Raising a lower bound a few Pauli strings at a time: 3 electrons in 3 orbitals of the radical [NH]C(Cl)=C=O

The radical C₂HClNO (SMILES [NH]C(Cl)=C=O, with its heavy atoms numbered from the left). Bond lengths in Å: N–C2 1.26; C2–C4 1.34. We keep 3 electrons in 3 atom-centred combinations of ROHF/6-31G orbitals of the doublet, and freeze the other 42. They are 1 = p(N), 2 = p(C2), 3 = p(C4).

Let a_p and b_p remove an up and a down electron from orbital p, and E_pq = a_p†a_q + b_p†b_q. Then H = Σ h_pq E_pq + ½ Σ (pq|rs) (E_pq E_rs − δ_qr E_ps) is defined by these rounded integrals, with h_pq = h_qp and (pq|rs) = (qp|rs) = (rs|pq). Any others are set to zero. That can drop small repulsion integrals. With that and the rounding, this H is only a model of the active space. Energies are in millihartree.
h11 = −1143, h22 = −1182, h33 = −802, h12 = −162, h13 = −14, h23 = −168
(11|11) = 667, (11|22) = 343, (11|33) = 207, (22|22) = 639, (22|33) = 321, (33|33) = 576
(12|12) = 4, (13|13) = 4, (23|23) = 7
(11|12) = −6, (11|13) = 27, (11|23) = −3, (22|12) = −6, (22|13) = 9, (33|12) = −2, (33|13) = 2, (33|23) = −8

Number the spin orbitals so that c_p = a_p and c_(p+3) = b_p. The Jordan–Wigner transformation gives each a qubit, with c_j = Z_1⋯Z_(j−1)(X_j + iY_j)/2, so that its occupation is (1 − Z_j)/2. Then H is this sum:
−1793 + 131.75 Z1 + 102 Z2 − 4.25 Z3 + 131.75 Z4 + 102 Z5 − 4.25 Z6 − 85 Y1Y2 − 85 X1X2 − 87.5 Y2Y3 − 87.5 X2X3 − 85 Y4Y5 − 85 X4X5 − 87.5 Y5Y6 − 87.5 X5X6 + 84.75 Z1Z2 + 50.75 Z1Z3 + 166.75 Z1Z4 + 85.75 Z1Z5 + 51.75 Z1Z6 − 2.25 Y1Y3 − 2.25 X1X3 + 78.5 Z2Z3 + 85.75 Z2Z4 + 159.75 Z2Z5 + 80.25 Z2Z6 + 51.75 Z3Z4 + 80.25 Z3Z5 + 144 Z3Z6 + 84.75 Z4Z5 + 50.75 Z4Z6 − 2.25 Y4Y6 − 2.25 X4X6 + 78.5 Z5Z6 + 4.75 Y1Z2Y3 + 4.75 X1Z2X3 + 4.75 Y4Z5Y6 + 4.75 X4Z5X6 + 0.75 Z1Y2Y3 + 0.75 Z1X2X3 + 1.5 Z1Y4Y5 + 1.5 Z1X4X5 + 0.75 Z1Y5Y6 + 0.75 Z1X5X6 + 0.5 Y1Y2Z3 + 1.5 Y1Y2Z4 + 1.5 Y1Y2Z5 + 0.5 Y1Y2Z6 + 0.5 X1X2Z3 + 1.5 X1X2Z4 + 1.5 X1X2Z5 + 0.5 X1X2Z6 + 1.5 Z2Y4Y5 + 1.5 Z2X4X5 + 0.75 Y2Y3Z4 + 2 Y2Y3Z6 + 0.75 X2X3Z4 + 2 X2X3Z6 + 0.5 Z3Y4Y5 + 0.5 Z3X4X5 + 2 Z3Y5Y6 + 2 Z3X5X6 + 0.75 Z4Y5Y6 + 0.75 Z4X5X6 + 0.5 Y4Y5Z6 + 0.5 X4X5Z6 − 6.75 Z1Y4Z5Y6 − 6.75 Z1X4Z5X6 + Y1Y2Y4Y5 + Y1Y2X4X5 − 6.75 Y1Z2Y3Z4 − 2.25 Y1Z2Y3Z5 − 0.5 Y1Z2Y3Z6 + X1X2Y4Y5 + X1X2X4X5 − 6.75 X1Z2X3Z4 − 2.25 X1Z2X3Z5 − 0.5 X1Z2X3Z6 − 2.25 Z2Y4Z5Y6 − 2.25 Z2X4Z5X6 + 1.75 Y2Y3Y5Y6 + 1.75 Y2Y3X5X6 + 1.75 X2X3Y5Y6 + 1.75 X2X3X5X6 − 0.5 Z3Y4Z5Y6 − 0.5 Z3X4Z5X6 + Y1Z2Y3Y4Z5Y6 + Y1Z2Y3X4Z5X6 + X1Z2X3Y4Z5Y6 + X1Z2X3X4Z5X6

E₀ is the lowest energy of this finite-basis H for N↑ = 2 up and N↓ = 1 down electrons. ⟨H⟩ is linear in the moments, the expectation values of Pauli strings. As H is real, we can take the state to be real. Then strings with an odd number of Y's have moment zero, and so do those that change N↑ by an odd number. Minimizing ⟨H⟩ over all values of the moments that meet a chosen set of necessary conditions is a semidefinite program, and gives a lower bound (the moment or sum-of-squares hierarchy, or bootstrap).

The conditions that we impose are:
- Box bounds: every moment is within ±1.
- The square O†O has ⟨O†O⟩ ≥ 0 for every real combination O of the operators in a chosen basis, so that their moment matrix ⟨A†B⟩ is positive semidefinite. The basis can hold 1 and any string that is quadratic in the fermions: a single Z, or X or Y on each of two qubits with Z's between them, times i if it has one Y. The matrix has two blocks: mixed, for those that change N↑ by one, and same-spin, for the others. A moment enters the program when it first appears in H or in a condition, so a larger basis can bring new unknowns. So we test a candidate on the known part of its matrix, leaving out the operators whose products with it are new moments.
- Sum rules: ⟨(2N↑ − 4)P⟩ = ⟨(2N↓ − 2)P⟩ = 0 for every operator P that the basis can hold, where 2N↑ = 3 − Z1 − Z2 − Z3 and 2N↓ = 3 − Z4 − Z5 − Z6.

This H is small enough to diagonalize, so we do that first. To make a trial state, we take the main kets of the exact lowest state, and optimize and round their amplitudes. This trial state, which we don't normalize, gives an upper bound. Its kets give the qubits in order, with Z = 1 on 0 and Z = −1 on 1.
ψ = 100|101010⟩ + 81|110010⟩ + 55|101100⟩ + 52|110001⟩ + 48|110100⟩ + 48|011100⟩ + 38|011010⟩ + 33|101001⟩ + 12|011001⟩
Its energy is U ≈ −2609.635. By the gap we mean U minus the lower bound, and by a gain or loss a rise or fall of the lower bound. We also use E₀ to judge our progress and decide when to stop.

We start with these operators in the basis:
Block same-spin: 1
The bound is then −3295.

At each step we look for single operators or small groups that would rule out the current minimizer, and shortlist them, mainly by cheap estimates that use ψ. We try each candidate by solving again, and keep the one that raises the bound most per operator. Those that we show or work through are picked afterwards: the winner, and a sample that favours large gains and violations. Choices are made before rounding, and ties or very near ties are broken arbitrarily. Gains, losses and computed bounds follow from the rounded gaps, so a very small gain or loss shows as zero. Moments, matrix entries, weights and other diagnostics are each rounded from unrounded values, so they can disagree in the last digits, or show as zero when small. Numbers are computed in floating point unless they are called proved. Proved bounds are rounded outwards, and the windows between them come from the printed numbers. By the minimizer we mean the optimal moments, taken near their analytic centre if they aren't unique.

In tables, O combines the new operators, and perhaps some already in the basis, so that its square has a negative average at the minimizer.

Steps 1 to 7, showing only what we keep:
step | gap | add | O | ⟨O†O⟩ | in ψ | gain
1 | 685 | Z3, Z6 | Z3 + Z6 − 1 | −3.0 | 1.3 | 166
2 | 519 | iY5X6 | Z6 + 0.8 iY5X6 − 0.6 | −0.47 | 0.26 | 64
3 | 455 | Y1Y2 | Y1Y2 + Z3 − 1 | −3.0 | 1.6 | 92
4 | 363 | iY2X3 | Z3 + 0.8 iY2X3 + 0.6 Y1Y2 | −0.54 | 0.10 | 74
5 | 289.1 | X4Z5X6 | X4Z5X6 + 0.6 Z3 − 0.6 iY5X6 + 0.6 | −1.6 | 1.4 | 52.7
6 | 236.4 | iX5Y6 | iY5X6 − 0.8 iX5Y6 − 0.6 X4Z5X6 + 0.5 Z6 | −1.0 | 1.1 | 37.3
7 | 199.1 | iX1Y2 | iX1Y2 + 0.7 Y1Y2 − 0.7 iY2X3 | −0.82 | 0.38 | 19.7

Step 8. The gap is 179.4. We try 28 candidates, and show 4.
The off-diagonal moments that lower the minimizer's energy most, relative to ψ, are ⟨Y4Y5⟩ = 0.92 (0.76 in ψ; coefficient −85 in ⟨H⟩, counting every term with this moment), ⟨X4X5⟩ = 0.92 (0.76 in ψ; coefficient −85 in ⟨H⟩), ⟨Y1Y2⟩ = 0.59 (0.46 in ψ; coefficient −85 in ⟨H⟩) and ⟨X1X2⟩ = 0.59 (0.46 in ψ; coefficient −85 in ⟨H⟩).
Gains from some candidates: Z1 → 7.7; Z1 and Y4Z5Y6 → 17.3; X4X5 → 4.1; X2Z3Z4Z5X6, iX2Z3Z4Z5Y6 and iY3Z4Z5X6 → 1.7.
A larger group can help where its members can't. So when progress is slow, we may also add many of a block's operators at once, and repeatedly drop those that the certificate needs least. Of the groups along the way that are small enough for one step (never over 14) and keep over 15% of the gain that the pruning starts with, we take the one that gains most per operator. Blocks that lack fewer than four operators are left out. A dash means that the operators added gain too little to be worth pruning, or that pruning left no such group.
block | missing operators | gain from all | group left by pruning | its gain | per operator
same-spin | 22 | 177.4 | Z2, Z4, iX4Y5, Z5 | 108.6 | 27.2
mixed | 36 | 179.4 | iY1Z2Z3Z4X5, Y2Z3Z4Y5, X2Z3Z4X5, iY3Z4X5 | 31.8 | 8.0
We keep Z2, Z4, iX4Y5 and Z5.

The dual solution is a certificate: it writes ⟨H⟩ as the bound plus nonnegative terms, such as weighted squares. A term's slack is its value in ψ, so the slacks add up to the gap and show where the bound, or ψ, falls short. In a tight certificate, an operator's square can therefore have a large weight only if the operator nearly annihilates ψ. A certificate's split into squares isn't unique, so squares that we quote in different places can come from different splits.

Step 9. The gap is 70.8. We try 24 candidates, and show 11.
Terms with most slack, taking at most one from each block: the square of Z2 − 0.56 iX4Y5 − 0.55 Z4 + 0.69 + … with weight 71 has 7; 4.5(1 − ⟨Z1Y4Z5Y6⟩) has 6.
(a) The minimizer has ⟨Y2Y3X5X6⟩ = −1 (0.53 in ψ; coefficient 1.75 in ⟨H⟩), ⟨Y2Y3⟩ = 0.80 and ⟨X5X6⟩ = 0.53. For O = iX3Z4Y5 + 0.9 iY2Z3Z4Z5X6 + 0.8 Y2Z3Z4Y5,
⟨O†O⟩ = 2.45 + 1.8⟨Y2Y3X5X6⟩ − 1.6⟨Y2Y3⟩ − 1.44⟨X5X6⟩ = 2.45 − 1.80 − 1.28 − 0.76 = −1.39, against 1.3 in ψ.
Adding Y2Z3Z4Y5, iY2Z3Z4Z5X6 and iX3Z4Y5 would constrain ⟨Y2Y3X5X6⟩, whose box-bound term has slack 3. They gain 1.6.
(b) The minimizer has ⟨Y1Z2Y3Y4Z5Y6⟩ = −1 (−0.21 in ψ; coefficient 1 in ⟨H⟩), ⟨Y1Z2Y3X4Z5X6⟩ = −1 (−0.21 in ψ; coefficient 1 in ⟨H⟩), ⟨X1Z2X3Y4Z5Y6⟩ = −1 (−0.21 in ψ; coefficient 1 in ⟨H⟩), ⟨Z1Z3⟩ = −0.14, ⟨Z4Z6⟩ = 0.14 and ⟨X1Z2X3X4Z5X6⟩ = −1. For O = Y4Z5Y6 + X4Z5X6 + 0.9 Y1Z2Y3 + 0.9 X1Z2X3,
⟨O†O⟩ = 3.62 − 2⟨Z4Z6⟩ + 1.8⟨Y1Z2Y3Y4Z5Y6⟩ + 1.8⟨X1Z2X3Y4Z5Y6⟩ + 1.8⟨Y1Z2Y3X4Z5X6⟩ + 1.8⟨X1Z2X3X4Z5X6⟩ − 1.62⟨Z1Z3⟩ = 3.62 (diagonal) − 7.25 (cross terms) = −3.63, against 1.8 in ψ.
Adding Y1Z2Y3, X1Z2X3 and Y4Z5Y6 would bring in the new moment ⟨Y1Y2Y4Z5Y6⟩, and constrain ⟨Y1Z2Y3Z4⟩, ⟨X1Z2X3Z4⟩, ⟨Z3Y4Z5Y6⟩, ⟨Y1Z2Y3Z6⟩ and 5 more, whose box-bound terms have slack 5 + 5 + 2 + 1 + 4 = 17. They gain 26.0, and separately they gain 7.2, 8.6 and 8.2.
Gains from other candidates: iY1X2 → 5.7; Y1Z2Y3 → 7.2; X1X2 → 2.0; X1Z2X3 → 8.6; Y2Y3 → 4.9; X2X3 → 3.7; iX2Y3 → 6.5; Y4Z5Y6 → 8.2; X4X5 → 2.8.
We keep Y1Z2Y3, X1Z2X3 and Y4Z5Y6.

Step 10. The gap is 44.8. We try 23 candidates, and show 6.
Terms with most slack: the square of Z2 − 0.89 iX4Y5 + 0.78 Z3 − 0.77 Z4 + … with weight 64 has 6; 1.8(1 + ⟨Y2Y3Y5Y6⟩) has 2.7; 1.8(1 + ⟨Y2Y3X5X6⟩) has 2.7.
Off the diagonal, the energy is lowered most by ⟨Y2Y3Z6⟩ = −1 (0.61 in ψ; coefficient 2 in ⟨H⟩), ⟨X2X3Z6⟩ = −1 (0.61 in ψ; coefficient 2 in ⟨H⟩), ⟨Y2Y3Y5Y6⟩ = −1 (0.53 in ψ; coefficient 1.75 in ⟨H⟩) and ⟨Y2Y3X5X6⟩ = −1 (0.53 in ψ; coefficient 1.75 in ⟨H⟩).
The minimizer has ⟨Y2Y3Y5Y6⟩ = −1 (0.53 in ψ; coefficient 1.75 in ⟨H⟩), ⟨X2X3Y5Y6⟩ = −1 (0.53 in ψ; coefficient 1.75 in ⟨H⟩), ⟨Y2Y3⟩ = 0.81, ⟨X2X3⟩ = 0.81, ⟨Y5Y6⟩ = 0.54 and ⟨Z2Z3⟩ = −0.70. For O = Y5Y6 + 0.7 Y2Y3 + 0.7 X2X3 − 0.9,
⟨O†O⟩ = 2.79 + 1.4⟨Y2Y3Y5Y6⟩ + 1.4⟨X2X3Y5Y6⟩ − 1.8⟨Y5Y6⟩ − 0.98⟨Z2Z3⟩ − 1.26⟨Y2Y3⟩ − 1.26⟨X2X3⟩ = 2.79 (diagonal) − 5.13 (cross terms) = −2.34, against 1.9 in ψ.
Adding Y2Y3, X2X3 and Y5Y6 would bring in 7 new moments, and constrain ⟨Y2Y3Y5Y6⟩, ⟨X2X3Y5Y6⟩, ⟨Y2Y3Z6⟩, ⟨X2X3Z6⟩ and 4 more, whose box-bound terms have slack 2.7 + 2.7 + 2.0 + 2.0 + 4.0 = 13.4. They gain 13.4, and separately they gain 2.9, 2.8 and 2.7.
Other candidates:
add | O | ⟨O†O⟩ | in ψ | gain
iY1X2 | Z2 + 0.9 iY1X2 − 0.8 iY2X3 + 0.6 Y1Z2Y3 + 0.5 Z5 + 0.5 | −0.10 | 0.14 | 5.1
X1X2 | X1X2 − 0.7 Z6 + 0.5 Y1Z2Y3 − 0.4 iY2X3 | −0.44 | 0.39 | 1.5
Y2Y3 | Y2Y3 + Z6 − 0.9 | −1.9 | 1.2 | 2.9
X2X3 | X2X3 + Z6 − 0.9 | −1.9 | 1.2 | 2.8
iX2Z3Z4Y5, Y3Z4Y5, iY3Z4Z5X6 | iX2Z3Z4Y5 + 0.9 iY3Z4Z5X6 + 0.8 Y3Z4Y5 | −1.4 | 1.3 | 1.7
We keep iY1X2. The new certificate has iY1X2 in the square of Z2 + 0.55 iY1X2 + 0.24 Y1Z2Y3 + 0.56 + …, with weight 85, and its cross terms with iY1X2 supply −23 of the coefficient −87.5 of ⟨Y2Y3⟩ in ⟨H⟩.

Step 11. The gap is 39.7. We try 23 candidates, and show 11.
(a) The minimizer has ⟨Y2Y3X5X6⟩ = −1 (0.53 in ψ; coefficient 1.75 in ⟨H⟩), ⟨X2X3X5X6⟩ = −1 (0.53 in ψ; coefficient 1.75 in ⟨H⟩), ⟨Y2Y3⟩ = 0.82, ⟨X2X3⟩ = 0.82, ⟨X5X6⟩ = 0.54 and ⟨Z2Z3⟩ = −0.71. For O = X5X6 + 0.7 Y2Y3 + 0.7 X2X3 − 0.9,
⟨O†O⟩ = 2.79 + 1.4⟨Y2Y3X5X6⟩ + 1.4⟨X2X3X5X6⟩ − 1.8⟨X5X6⟩ − 0.98⟨Z2Z3⟩ − 1.26⟨Y2Y3⟩ − 1.26⟨X2X3⟩ = 2.79 (diagonal) − 5.14 (cross terms) = −2.35, against 1.9 in ψ.
Adding Y2Y3, X2X3 and X5X6 would bring in 7 new moments, and constrain ⟨Y2Y3X5X6⟩, ⟨X2X3X5X6⟩, ⟨Y2Y3Z6⟩, ⟨X2X3Z6⟩ and 4 more, whose box-bound terms have slack 2.7 + 2.7 + 2.0 + 2.0 + 4.0 = 13.4. They gain 13.6, and separately they gain 2.9, 2.9 and 2.9.
(b) For O = Y2Z3Z4Y5 − 0.9 X3Z4Z5X6 + 0.8 iX3Z4Y5,
⟨O†O⟩ = 2.45 + 1.8⟨Y2Y3X5X6⟩ − 1.6⟨Y2Y3⟩ − 1.44⟨X5X6⟩ = 2.45 − 1.80 − 1.31 − 0.78 = −1.44, against 1.3 in ψ.
Adding Y2Z3Z4Y5, iX3Z4Y5 and X3Z4Z5X6 would constrain ⟨Y2Y3X5X6⟩, whose box-bound term has slack 2.7. They gain 1.7.
Gains from other candidates: X1X2, Y4Y5 and X4X5 → 9.2; Y2Y3 → 2.9; Y2Y3, X2X3 and Y5Y6 → 13.4; Y2Y3, Y5Y6 and X5X6 → 13.3; X2X3 → 2.9; Y4Y5 → 2.9; X5X6 → 2.9; Y2Z3Z4Y5, iY2Z3Z4Z5X6 and iX3Z4Y5 → 1.7; iX2Z3Z4Y5, X2Z3Z4Z5X6 and Y3Z4Y5 → 1.7.
We keep Y2Y3, X2X3 and X5X6. To see why Y2Y3 and X2X3 go together, note that Y2Y3|101010⟩ = X2X3|101010⟩. So this ket of ψ is annihilated by Y2Y3 − X2X3. Its square averages to 0.53 in ψ, against 1.0 for Y2Y3 alone. The new certificate has Y2Y3 in the square of iY2X3 + 0.55 Z3 + 0.42 Y2Y3 − 0.41 X2X3 + …, with weight 23.

Step 12. The gap is 26.05. We try 22 candidates, and show 10.
(a) The minimizer has ⟨Y2Y3Y5Y6⟩ = −1 (0.53 in ψ; coefficient 1.75 in ⟨H⟩), ⟨Y2Y3⟩ = 0.80 and ⟨Y5Y6⟩ = 0.54. For O = X3Z4X5 − 0.9 Y2Z3Z4Z5Y6 − 0.8 iY2Z3Z4X5,
⟨O†O⟩ = 2.45 + 1.8⟨Y2Y3Y5Y6⟩ − 1.6⟨Y2Y3⟩ − 1.44⟨Y5Y6⟩ = 2.45 − 1.80 − 1.28 − 0.78 = −1.41, against 1.3 in ψ.
Adding iY2Z3Z4X5, Y2Z3Z4Z5Y6 and X3Z4X5 would constrain ⟨Y2Y3Y5Y6⟩, whose box-bound term has slack 2.7. They gain 1.61.
(b) The minimizer has ⟨Z2Y5Y6⟩ = 1 (−0.09 in ψ; coefficient 0 in ⟨H⟩) and ⟨Z2⟩ = −0.14. For O = Y5Y6 + 0.9 Y2Y3 − 0.6 Z2 − 0.7,
⟨O†O⟩ = 2.66 + 1.8⟨Y2Y3Y5Y6⟩ − 1.2⟨Z2Y5Y6⟩ − 1.4⟨Y5Y6⟩ − 1.26⟨Y2Y3⟩ + 0.84⟨Z2⟩ = 2.66 − 1.80 − 1.20 − 0.76 − 1.01 − 0.12 = −2.23, against 1.9 in ψ.
Adding Y5Y6 would bring in the new moments ⟨Y1Y2Y5Y6⟩, ⟨Y1Z2Y3Y5Y6⟩ and ⟨X1Z2X3Y5Y6⟩, and constrain ⟨Y2Y3Y5Y6⟩, ⟨X2X3Y5Y6⟩, ⟨Z3Y5Y6⟩ and ⟨Z2Y5Y6⟩, whose box-bound terms have slack 2.7 + 2.7 + 1.3 + 0.8 = 7.5. It gains 7.22.
Gains from other candidates: iY1Z2X3 → 2.50; iX2Y3 → 2.53; Y4Y5 → 3.03; Y1Z2Z3Y4, iY1Z2Z3Z4X5 and X2Z3Z4X5 → 0.73; X1Z2Z3X4, iX1Z2Z3Z4Y5 and Y2Z3Z4Y5 → 0.73; iY2Z3Z4X5, Y2Z3Z4Z5Y6 and iX3Z4Z5Y6 → 1.61; X2Z3Z4X5, iX2Z3Z4Z5Y6 and iY3Z4X5 → 1.61; X2Z3Z4X5, iY3Z4X5 and Y3Z4Z5Y6 → 1.61.
We keep Y5Y6. Note that Y5Y6|101010⟩ = iY5X6|101010⟩. So this ket of ψ is annihilated by Y5Y6 − iY5X6. Its square averages to 0.53 in ψ, against 1.0 for Y5Y6 alone. The new certificate has Y5Y6 in the square of Y5Y6 − 0.98 iX5Y6 − 0.97 iY5X6 − 0.95 X5X6 + …, with weight 53.

Step 13. The gap is 18.83. We try 22 candidates, and show 12.
Terms with most slack: the square of Z4 − 0.93 Z3 + 0.91 Z5 − 0.67 iY2X3 + … with weight 82 has 4.6; 1.0(1 + ⟨Y1Y2Y4Y5⟩) has 1.5.
(a) The minimizer has ⟨Y1Y2Y4Y5⟩ = −1 (0.47 in ψ; coefficient 1 in ⟨H⟩), ⟨Z3Y4Y5⟩ = 1 (−0.23 in ψ; coefficient 0.5 in ⟨H⟩), ⟨Z3Z6⟩ = −0.41, ⟨Y1Y2Z3⟩ = −0.45, ⟨Y1Y2Z6⟩ = 0.45 and ⟨Y4Y5Z6⟩ = 0.75. For O = Y4Y5 − 0.7 Z6 + 0.6 Y1Y2 − 0.6 Z3,
⟨O†O⟩ = 2.21 − 1.4⟨Y4Y5Z6⟩ + 1.2⟨Y1Y2Y4Y5⟩ − 1.2⟨Z3Y4Y5⟩ − 0.84⟨Y1Y2Z6⟩ + 0.84⟨Z3Z6⟩ − 0.72⟨Y1Y2Z3⟩ = 2.21 (diagonal) − 3.85 (cross terms) = −1.64, against 1.7 in ψ.
Adding Y4Y5 would bring in 4 new moments, and constrain ⟨Y1Y2Y4Y5⟩ and ⟨Z3Y4Y5⟩, whose box-bound terms have slack 1.5 + 1.2 = 2.7. It gains 3.32.
(b) The minimizer has ⟨Y1Y2X4X5⟩ = −1 (0.47 in ψ; coefficient 1 in ⟨H⟩), ⟨Y1Y2⟩ = 0.45 and ⟨X4X5⟩ = 0.75. For O = X4X5 + 0.9 Y1Y2 − 0.8,
⟨O†O⟩ = 2.45 + 1.8⟨Y1Y2X4X5⟩ − 1.6⟨X4X5⟩ − 1.44⟨Y1Y2⟩ = 2.45 − 1.80 − 1.20 − 0.65 = −1.20, against 1.4 in ψ.
Adding X4X5 would bring in 4 new moments, and constrain ⟨Y1Y2X4X5⟩ and ⟨Z3X4X5⟩, whose box-bound terms have slack 1.5 + 1.2 = 2.7. It gains 2.71.
Gains from other candidates: iY1Z2X3 → 2.62; X1X2, Y4Y5 and X4X5 → 9.93; iX2Y3 → 2.61; iY1Z2Z3X4, X2Z3X4 and iX2Z3Z4Y5 → 0.74; Y1Z2Z3Y4, iY1Z2Z3Z4X5 and iX2Z3Y4 → 0.74; Y1Z2Z3Y4, iX2Z3Y4 and X2Z3Z4X5 → 0.74; Y1Z2Z3Z4Y5, X2Z3X4 and iX2Z3Z4Y5 → 0.74; X1Z2Z3X4, iY2Z3X4 and Y2Z3Z4Y5 → 0.74; iX1Z2Z3Y4, X1Z2Z3Z4X5 and Y2Z3Y4 → 0.74; X1Z2Z3Z4X5, Y2Z3Y4 and iY2Z3Z4X5 → 0.74.
We keep Y4Y5.

Step 14. The gap is 15.51. We try 22 candidates, and show 7.
(a) The minimizer has ⟨X1X2Y4Y5⟩ = −1 (0.47 in ψ; coefficient 1 in ⟨H⟩), ⟨X1X2Z6⟩ = 1 (0.41 in ψ; coefficient 0.5 in ⟨H⟩) and ⟨Y4Y5Z6⟩ = 0.75. For O = X1X2 + 0.9 Y4Y5 − 0.9 Z6,
⟨O†O⟩ = 2.62 + 1.8⟨X1X2Y4Y5⟩ − 1.8⟨X1X2Z6⟩ − 1.62⟨Y4Y5Z6⟩ = 2.62 − 1.80 − 1.80 − 1.22 = −2.20, against 1.5 in ψ.
Adding X1X2 would bring in 4 new moments, and constrain ⟨X1X2Y4Y5⟩ and ⟨X1X2Z6⟩, whose box-bound terms have slack 1.5 + 0.6 = 2.1. It gains 2.09.
(b) The minimizer has ⟨X1X2⟩ = 0.45 and ⟨Y4Y5⟩ = 0.75. For O = Y2Z3Z4Y5 − 0.9 X1Z2Z3X4 + 0.8 iY2Z3X4,
⟨O†O⟩ = 2.45 + 1.8⟨X1X2Y4Y5⟩ − 1.6⟨Y4Y5⟩ − 1.44⟨X1X2⟩ = 2.45 − 1.80 − 1.20 − 0.65 = −1.20, against 1.4 in ψ.
Adding X1Z2Z3X4, iY2Z3X4 and Y2Z3Z4Y5 would constrain ⟨X1X2Y4Y5⟩, whose box-bound term has slack 1.5. They gain 0.75.
Gains from other candidates: iY1Z2X3 → 2.26; iY4X5 → 2.44; iY4Z5X6 → 0.58; X4X5 → 3.24; iX1Z2Z3Z4Y5, iY2Z3X4 and Y2Z3Z4Y5 → 0.75.
We keep X4X5. Note that X4X5|101010⟩ = Y4Y5|101010⟩. So this ket of ψ is annihilated by X4X5 − Y4Y5. Its square averages to 0.53 in ψ, against 1.0 for X4X5 alone. The new certificate has X4X5 in the square of iX4Y5 − 0.6 Y4Y5 − 0.45 Z5 + 0.42 X4X5 + …, with weight 51.

Step 15. The gap is 12.27. We try 22 candidates.
Off the diagonal, the energy is lowered most by ⟨X1X2Y4Y5⟩ = −1 (0.47 in ψ; coefficient 1 in ⟨H⟩), ⟨X1X2X4X5⟩ = −1 (0.47 in ψ; coefficient 1 in ⟨H⟩) and ⟨X1X2Z4⟩ = −0.28 (0.11 in ψ; coefficient 1.5 in ⟨H⟩).
As a check, we then solve for each operator not yet in block same-spin, with these gains: Z1 → 0.00; iY1Z2X3 → 2.01; X1X2 → 3.37; iX1Z2Y3 → 0.94; iX2Y3 → 2.30; iY4X5 → 1.86; iY4Z5X6 → 0.49; iX4Z5Y6 → 1.28.
The best of these is also the best of our candidates. We keep X1X2. Note that X1X2|101010⟩ = iY1X2|101010⟩. So this ket of ψ is annihilated by X1X2 − iY1X2. Its square averages to 0.53 in ψ, against 1.0 for X1X2 alone. The new certificate has X1X2 in the square of iY1X2 − 0.96 X1X2 + 0.94 Y1Y2 + 0.89 iX1Y2 + …, with weight 57.

If a square averages to −v at the minimizer, forcing it up to zero should raise the bound by about kv²/2, where k is its stiffness. A new operator often gains more than that, since it allows other squares too. One extra solve gives the stiffness of every square: 1/k = gᵀ(∇²Φ)⁻¹g, where g is the gradient of that average with respect to the independent moments, and Φ = −μ Σ log det is the interior-point solver's barrier, summed over the blocks and scalar inequalities, at the central path's point with μ = gap/200. These estimates can be a poor guide, so we leave them out at steps where box bounds account for much of the gap.

Step 16. The gap is 8.90. We try 7 candidates, and show 6.
Off the diagonal, the energy is lowered most by ⟨Z1Y4Z5Y6⟩ = −0.21 (−0.25 in ψ; coefficient −6.75 in ⟨H⟩).
add | lowest eigenvector of the enlarged matrix | eigenvalue −v | eigenvector's square in ψ | k | kv²/2 | gain
Z1, iY4X5, iX4Z5Y6 | 0.4 iY4X5 + 0.4 X4X5 − 0.4 Z1 − 0.3 iX4Z5Y6 + … | −0.075 | 0.027 | 630 | 1.8 | 2.72
iY1Z2X3 | 0.5 iY1Z2X3 − 0.3 Z6 − 0.3 X1Z2X3 − 0.3 X2X3 + … | −0.042 | 0.032 | 1700 | 1.5 | 2.32
iX1Z2Y3 | 0.5 iX1Z2Y3 + 0.3 Y1Z2Y3 + 0.3 Y4Y5 + 0.3 Y2Y3 + … | −0.028 | 0.021 | 740 | 0.29 | 0.96
iX2Y3 | 0.5 iX2Y3 + 0.4 Y2Y3 − 0.3 Z6 − 0.3 X2X3 + … | −0.056 | 0.019 | 1200 | 1.9 | 2.31
iY4X5 | 0.5 iY4X5 + 0.4 Z3 + 0.4 X4X5 + 0.4 Z2 + … | −0.047 | 0.021 | 1400 | 1.5 | 2.08
iY4Z5X6 | 0.5 iY4Z5X6 + 0.4 Y4Y5 − 0.3 Y4Z5Y6 − 0.3 Y5Y6 + … | −0.025 | 0.019 | 450 | 0.14 | 0.46
We keep iY1Z2X3.

With 24 operators added, the bound is −2616.22 and the gap is 6.58. We stop here to keep the program small.

Gains from completing one block: same-spin → 4.60; mixed → 6.57.
Putting every allowed operator into the basis would leave a gap of 0.005.

The sum-of-squares certificate for the conditions that we chose, rounded to rational numbers and verified in exact arithmetic, proves E₀ ≥ −2616.22. These are some of its main squares:
weight | operator | slack
122 | Z4 − 0.85 Z3 + 0.53 Z5 − 0.58 + … | 2.5
92 | iY1X2 − 0.82 X1X2 + 0.71 Y1Y2 + 0.56 iX1Y2 + … | 0.2
89 | iX5Y6 + 0.81 X5X6 − 0.67 Y5Y6 + 0.56 iY5X6 + … | 0.3
67 | Z2 − 0.67 iY2X3 − 0.62 iX1Y2 + 0.58 Z5 + … | 1.2
41 | iY5X6 − 0.73 Y5Y6 − 0.6 Z5 − 0.5 iY2X3 + … | 0.7
27 | iX4Y5 − 0.71 Z5 − 0.6 iX1Y2 − 0.47 iY1Z2X3 + … | 0.8
Note that Z4|101010⟩ = −Z5|101010⟩. So this ket of ψ is annihilated by Z4 + Z5. Its square averages to 0.53 in ψ, against 1.0 for Z4 alone.

With the trial state, we have proved −2616.22 ≤ E₀ ≤ −2609.63, a window of 6.59. Our earlier diagonalization gave E₀ ≈ −2609.64, so the lower bound is off by 6.58 and the upper by 0.01.